Ternary alloy on the pyrochlore lattice: how to share the energy among clusters

The infinite pyrochlore lattice has sites (0,0,0), (1,1,0), (1,0,1), (0,1,1), repeated with periods (2,2,0), (2,0,2) and (0,2,2), with metric R² = x² + y² + z². Each site holds an atom X, Y or Z. An X or Y has the energy −μ, and a pair of them has V, labelled by its symmetry class and species. Z has no energy.

class | R² | example | pairs per site
1 | 2 | (0,0,0) to (1,1,0) | 3
3 | 8 | (0,0,0) to (−2,2,0), no site at its midpoint | 3

Bound the ground-state energy per site, E₀, for (V₁_XX, V₁_YY, V₁_XY, V₃_XX, V₃_YY, V₃_XY, μ_X, μ_Y) = (8, 4, 1, −2, 4, −1, 7, 5), (4, 4, 3, 4, 2, −1, 11, 12) and (4, 1, 2, −1, 2, −1, 5, 3).

With θ and P the fractions of sites and of ordered pairs that hold those species, the energy per site is E = 3V₁_XX P₁_XX + 3V₁_YY P₁_YY + 6V₁_XY P₁_XY + 3V₃_XX P₃_XX + 3V₃_YY P₃_YY + 6V₃_XY P₃_XY − μ_X θ_X − μ_Y θ_Y. If a cluster's energy ε averages to E over its symmetry images, then E₀ ≥ min ε. Equal shares divide each coefficient by the number of such terms in the cluster. Optimized shares, from a linear program, move weight between terms that are congruent under the lattice's symmetries. Consistent marginals also allow differences of congruent products that are not in H, which average to zero too. Every bound is checked exactly on all states. The clusters need not be nested, and a site's letter also stands for its value.

sites | cluster | terms in θ_X, θ_Y, P₁_XX, P₁_YY, P₁_XY, P₃_XX, P₃_YY, P₃_XY | states up to symmetry
4 | a (2,−2,0), b (3,−1,0), c (0,0,0), d (1,1,0) | 4, 4, 2, 2, 4, 2, 2, 4 | 27
6 | a (1,1,0), b (2,2,0), c (1,0,1), d (3,2,1), e (2,0,2), f (3,1,2) | 6, 6, 6, 6, 12, 3, 3, 6 | 92
7 | a (0,0,0), b (1,1,0), c (2,2,0), d (1,0,1), e (0,1,1), f (2,0,2), g (0,2,2) | 7, 7, 9, 9, 18, 3, 3, 6 | 495

The 4-site cluster can be checked by hand. The table below lists its states up to symmetry, with their sums of the terms in θ_X, θ_Y, P₁_XX, P₁_YY, P₁_XY, P₃_XX, P₃_YY, P₃_XY, and their energies.
For (8, 4, 1, −2, 4, −1, 7, 5), equal shares for (θ_X, θ_Y, P₁_XX, P₁_YY, P₁_XY, P₃_XX, P₃_YY, P₃_XY) are (−7/4, −5/4, 12, 6, 3/2, −3, 6, −3/2), which gives ε₁ ≥ −13/2.
For (4, 4, 3, 4, 2, −1, 11, 12), equal shares are (−11/4, −3, 6, 6, 9/2, 6, 3, −3/2), which gives ε₂ ≥ −29/4.
For (4, 1, 2, −1, 2, −1, 5, 3), equal shares are (−5/4, −3/4, 6, 3/2, 3, −3/2, 3, −3/2), which gives ε₃ ≥ −4.

abcd | sums of its terms | 4ε₁ | 4ε₂ | 4ε₃
ZZZZ | 0, 0, 0, 0, 0, 0, 0, 0 | 0 | 0 | 0
ZZZX | 1, 0, 0, 0, 0, 0, 0, 0 | −7 | −11 | −5
ZZZY | 0, 1, 0, 0, 0, 0, 0, 0 | −5 | −12 | −3
ZZXX | 2, 0, 1, 0, 0, 0, 0, 0 | 34 | 2 | 14
ZZXY | 1, 1, 0, 0, 1, 0, 0, 0 | −6 | −5 | 4
ZZYY | 0, 2, 0, 1, 0, 0, 0, 0 | 14 | 0 | 0
ZXZX | 2, 0, 0, 0, 0, 1, 0, 0 | −26 | 2 | −16
ZXZY | 1, 1, 0, 0, 0, 0, 0, 1 | −18 | −29 | −14
ZXXZ | 2, 0, 0, 0, 0, 0, 0, 0 | −14 | −22 | −10
ZXXX | 3, 0, 1, 0, 0, 1, 0, 0 | 15 | 15 | 3
ZXXY | 2, 1, 0, 0, 1, 0, 0, 1 | −19 | −22 | −7
ZXYZ | 1, 1, 0, 0, 0, 0, 0, 0 | −12 | −23 | −8
ZXYX | 2, 1, 0, 0, 1, 1, 0, 0 | −25 | 8 | −7
ZXYY | 1, 2, 0, 1, 0, 0, 0, 1 | 1 | −17 | −11
ZYZY | 0, 2, 0, 0, 0, 0, 1, 0 | 14 | −12 | 6
ZYXX | 2, 1, 1, 0, 0, 0, 0, 1 | 23 | −16 | 5
ZYXY | 1, 2, 0, 0, 1, 0, 1, 0 | 13 | −5 | 13
ZYYZ | 0, 2, 0, 0, 0, 0, 0, 0 | −10 | −24 | −6
ZYYX | 1, 2, 0, 0, 1, 0, 0, 1 | −17 | −23 | −5
ZYYY | 0, 3, 0, 1, 0, 0, 1, 0 | 33 | 0 | 9
XXXX | 4, 0, 2, 0, 0, 2, 0, 0 | 44 | 52 | 16
XXXY | 3, 1, 1, 0, 1, 1, 0, 1 | 10 | 15 | 6
XXYY | 2, 2, 1, 1, 0, 0, 0, 2 | 36 | −10 | 2
XYXY | 2, 2, 0, 0, 2, 1, 1, 0 | 0 | 26 | 14
XYYX | 2, 2, 0, 0, 2, 0, 0, 2 | −24 | −22 | −4
XYYY | 1, 3, 0, 1, 1, 0, 1, 1 | 26 | 1 | 10
YYYY | 0, 4, 0, 2, 0, 0, 2, 0 | 76 | 24 | 24

For (8, 4, 1, −2, 4, −1, 7, 5), take species Y at (5,1,0), (0,1,1), (3,2,1), (1,4,1), (0,3,3), (1,1,4); species X at (0,0,0), (4,0,0), (2,2,0), (0,4,0), (2,0,2), (0,2,2), (0,0,4); otherwise species Z, with periods (4,−2,2), (2,4,−2), (−2,2,4) (28-site cell). Its moments (θ_X, θ_Y, P₁_XX, P₁_YY, P₁_XY, P₃_XX, P₃_YY, P₃_XY) are (1/4, 3/14, 0, 0, 1/14, 1/4, 0, 0), so E₀ ≤ −109/28. The table gives a lowest state of each cluster under equal shares, and its lower bounds. Gaps, in brackets, are relative to the ordering energy (a uniformly random configuration’s energy minus this one’s), 2/3 + 109/28 = 383/84. Consistent marginals gain nothing over optimized shares on these clusters. An entry “same” repeats the bound to its left.

sites | lowest state | equal | optimized
4 | ZXZX | −13/2 (57%) | same
6 | XYYXXY | −6 (46%) | same
7 | XZXZYXX | −211/21 (135%) | −4 (2.3%)

So −4 ≤ E₀ ≤ −109/28. On 7 sites equal shares pick XZXZYXX, which, averaged over the cluster's symmetries, gives ⟨bˣ⟩ = 0 but ⟨cˣ⟩ = 1 (aˣ is 1 if a holds X, and otherwise 0), although these are congruent.

For (4, 4, 3, 4, 2, −1, 11, 12), take species X at (0,1,−3), (1,−1,−2), (1,3,−2), (3,0,−1), (0,0,0), (−3,1,0), (5,1,0), (2,2,0), (−1,3,0), (3,7,0), (0,−3,1), (−1,−2,1), (3,−2,1), (0,1,1), (1,4,1), (0,5,1), (1,8,1), (1,−1,2), (3,1,2), (−4,2,2), (−2,4,2), (3,5,2), (−2,1,3), (1,2,3), (4,3,3), (0,0,4), (4,0,4), (1,0,5), (2,3,5), (0,0,8); species Y at (1,1,−4), (2,0,−2), (−1,1,−2), (0,−1,−1), (1,2,−1), (0,3,−1), (1,−3,0), (3,−1,0), (−4,0,0), (−2,2,0), (3,3,0), (0,4,0), (2,6,0), (1,9,0), (−2,−1,1), (1,0,1), (5,0,1), (−2,3,1), (3,6,1), (0,−2,2), (2,0,2), (−1,1,2), (4,2,2), (1,3,2), (2,−3,3), (1,−2,3), (2,1,3), (−1,4,3), (3,4,3), (2,5,3), (0,1,5), (3,2,5), (1,1,8); otherwise species Z, with periods (4,4,−4), (6,0,6), (0,6,6) (108-site cell). Its moments are (5/18, 11/36, 1/54, 1/27, 1/9, 0, 0, 29/216), so E₀ ≤ −175/36. Gaps, in brackets, are relative to the ordering energy, −5/3 + 175/36 = 115/36. Consistent marginals gain nothing over optimized shares on these clusters.

sites | lowest state | equal | optimized
4 | ZXZY | −29/4 (75%) | same
6 | ZXXYYZ | −20/3 (57%) | same
7 | YZXZZYY | −47/7 (58%) | −5 (4.3%)

So −5 ≤ E₀ ≤ −175/36. On 7 sites equal shares pick YZXZZYY, which gives ⟨bʸ⟩ = 0 but ⟨cʸ⟩ = 2/3.

For (4, 1, 2, −1, 2, −1, 5, 3), take species Y at (0,0,0), (1,0,5); species X at (1,0,1), (0,2,2), (1,2,3), (0,0,4); otherwise species Z, with periods (2,0,2), (0,4,0), (−2,2,4) (12-site cell). Its moments are (1/3, 1/6, 1/18, 0, 1/18, 1/6, 0, 1/6), so E₀ ≤ −7/3. Gaps, in brackets, are relative to the ordering energy, 7/3. Consistent marginals gain nothing over optimized shares on these clusters.

sites | lowest state | equal | optimized
4 | ZXZX | −4 (71%) | same
6 | ZZXXZZ | −8/3 (14%) | same
7 | XZXZZXX | −41/7 (151%) | −7/3

So E₀ = −7/3.

The linear programs for the two largest clusters took 0.05 s on 6 sites and 0.2 s on 7 sites.